Grand potential of free fermions on a three-dimensional net with coordination 4 at T = 1/4

The infinite net has sites A to E in each cell (r₁,r₂,r₃). The bonds are A–B, A–B(0,−1,0), A–C, A–C(0,−1,−1), B–D(1,0,0), B–D(1,0,−1), C–E, C–E(0,0,−1), D–E, D–E(0,−1,0) and their translates, where a bare letter means cell 0. Spinless fermions hop with the one-particle matrix h, whose elements are −1 on every bond, at zero chemical potential. With Boltzmann's constant 1, bound W = −T ln 2 − Ω, where Ω is the grand potential per site.

Bounds are rounded outwards (lower ones down, upper ones up), and the gaps between them come from the printed numbers.

Over h's eigenvalues ε, Ω = ⟨ε⟩/2 − T⟨ln 2cosh(ε/2T)⟩. So W is the mean of g(x) = (1/4) ln cosh(2√x) over the spectrum of x = h². As a sum of T ln(1 + x/ν²) over Matsubara frequencies ν, g has derivatives of alternating sign. The largest absolute row sum of h is 4, so x ≤ 16.

Summing the squares in a row of hᵏ gives the diagonal of h²ᵏ.
At A and C, h²: 4×1² = 4; h⁴: 4² + 12×1² = 28; h⁶: 4×7² + 7×2² + 22×1² = 246; h⁸: 28² + 4×12² + 6×11² + 2×10² + 2×6² + 4² + 8×3² + 14×2² + 26×1² = 2528.
At B and E, h²: 4×1² = 4; h⁴: 4² + 12×1² = 28; h⁶: 4×7² + 9×2² + 18×1² = 250; h⁸: 28² + 8×12² + 2×11² + 2×10² + 2×5² + 10×3² + 14×2² + 22×1² = 2596.
At D, h²: 4×1² = 4; h⁴: 4² + 12×1² = 28; h⁶: 4×7² + 10×2² + 16×1² = 252; h⁸: 28² + 8×12² + 4×11² + 4×4² + 8×3² + 12×2² + 24×1² = 2628.

For k = 0, 1, …, the moments mₖ = ⟨xᵏ⟩ begin 1, 4, 28, 1244/5, 12876/5, 29364, 356692, 22628668/5. The means of (16 − x)xᵏ begin 12, 36, 996/5, 7028/5, 59196/5, 113132.

A Gauss, Radau or Lobatto rule replaces the spectrum by a few weighted nodes with the same moments up to order K, fixing none, one or both ends of x's range as nodes. The others are the roots of a polynomial that is orthogonal under the weight which vanishes at those ends. The rule integrates a Hermite interpolant of g, whose remainder has one sign, so rules with a node at 0 give lower bounds and the others upper bounds.
K = 1: Lobatto gives (3/4) g(0) + (1/4) g(16), so W ≥ 0.456.
   Gauss gives g(4), so W ≤ 0.827.
K = 2: Radau gives (3/7) g(0) + (4/7) g(7), so W ≥ 0.656.
   Radau gives (12/13) g(3) + (1/13) g(16) ≈ 0.640 + 0.141, so W ≤ 0.781.
K = 3: Lobatto gives (57/166) g(0) + 0.6216 g(83/15) + (11/314) g(16) ≈ 0 + 0.623 + 0.064, so W ≥ 0.687.
   Gauss, from the roots of 5x² − 57x + 88, gives 0.7203 g((57 − √1489)/10) + 0.2797 g((57 + √1489)/10) ≈ 0.365 + 0.384, so W ≤ 0.749.
K = 4: Radau, from the roots of 165x² − 2605x + 7972, gives (543/1993) g(0) + 0.5967 g(4.152) + 0.1308 g(11.64) ≈ 0 + 0.505 + 0.200, so W ≥ 0.705.
   Radau, from the roots of 285x² − 2525x + 2844, gives 0.5971 g(1.324) + 0.3825 g(7.535) + (181/8851) g(16) ≈ 0.242 + 0.459 + 0.037, so W ≤ 0.738.
K = 5: Lobatto, from the roots of 8532x² − 114231x + 298951, gives 0.24558 g(0) + 0.55650 g(3.568) + 0.18647 g(9.821) + 0.011452 g(16) ≈ 0 + 0.429 + 0.260 + 0.021, so W ≥ 0.710.
   Gauss, from the roots of 10860x³ − 205575x² + 913655x − 600488, gives 0.4501 g(0.7927) + 0.46514 g(5.5353) + 0.08480 g(12.60) ≈ 0.1255 + 0.4666 + 0.1358, so W ≤ 0.728.
K = 6: Radau, from the roots of 75061x³ − 1806534x² + 12403696x − 22783729, gives 0.2228 g(0) + 0.4767 g(2.947) + 0.24936 g(7.6433) + 0.05116 g(13.48) ≈ 0 + 0.327 + 0.301 + 0.085, so W ≥ 0.713.
   Radau, from the roots of 734169x³ − 11899062x² + 44060442x − 20652559, gives 0.3788 g(0.5467) + 0.4874 g(4.690) + 0.1259 g(10.97) + 0.007867 g(16) ≈ 0.0792 + 0.4433 + 0.1867 + 0.0144, so W ≤ 0.724.

Gaps are relative to the last row's midpoint, W ≈ 0.717, and some odd K are skipped.
K | W ≥ | W ≤ | gap/W
6 | 0.713 | 0.724 | 1.5%
7 | 0.7144 | 0.7204 | 0.84%
8 | 0.7153 | 0.7190 | 0.52%
10 | 0.7161 | 0.7175 | 0.20%
12 | 0.71650 | 0.71700 | 0.070%
14 | 0.71663 | 0.71683 | 0.028%
These rules and 14 exact moments took 0.6 s. The high-temperature series begins 2 − 28/3 + 19904/225 − 583712/525 ≈ −1031, with growing terms. At K = 8, knowing only x ≤ 32 gives W ≤ 0.7198, and having no ceiling W ≤ 0.7204, which multiply the gap by 1.2 and 1.4.

Now reverse the hopping's sign on the bonds A–B and C–E and their translates.
At A and C, h²: 4×1² = 4; h⁴: 4² + 12×1² = 28; h⁶: 4×7² + 2×2² + 22×1² = 226.
At B and E, h²: 4×1² = 4; h⁴: 4² + 12×1² = 28; h⁶: 4×7² + 2² + 18×1² = 218.
At D, h²: 4×1² = 4; h⁴: 4² + 12×1² = 28; h⁶: 4×7² + 16×1² = 212.
The moments become 1, 4, 28, 220, 9036/5, 15204, …, first differing at m₃. With the same K for both models, it takes K = 5 to prove that this raises Ω, by W ≤ 0.709 against the old bound, W ≥ 0.710.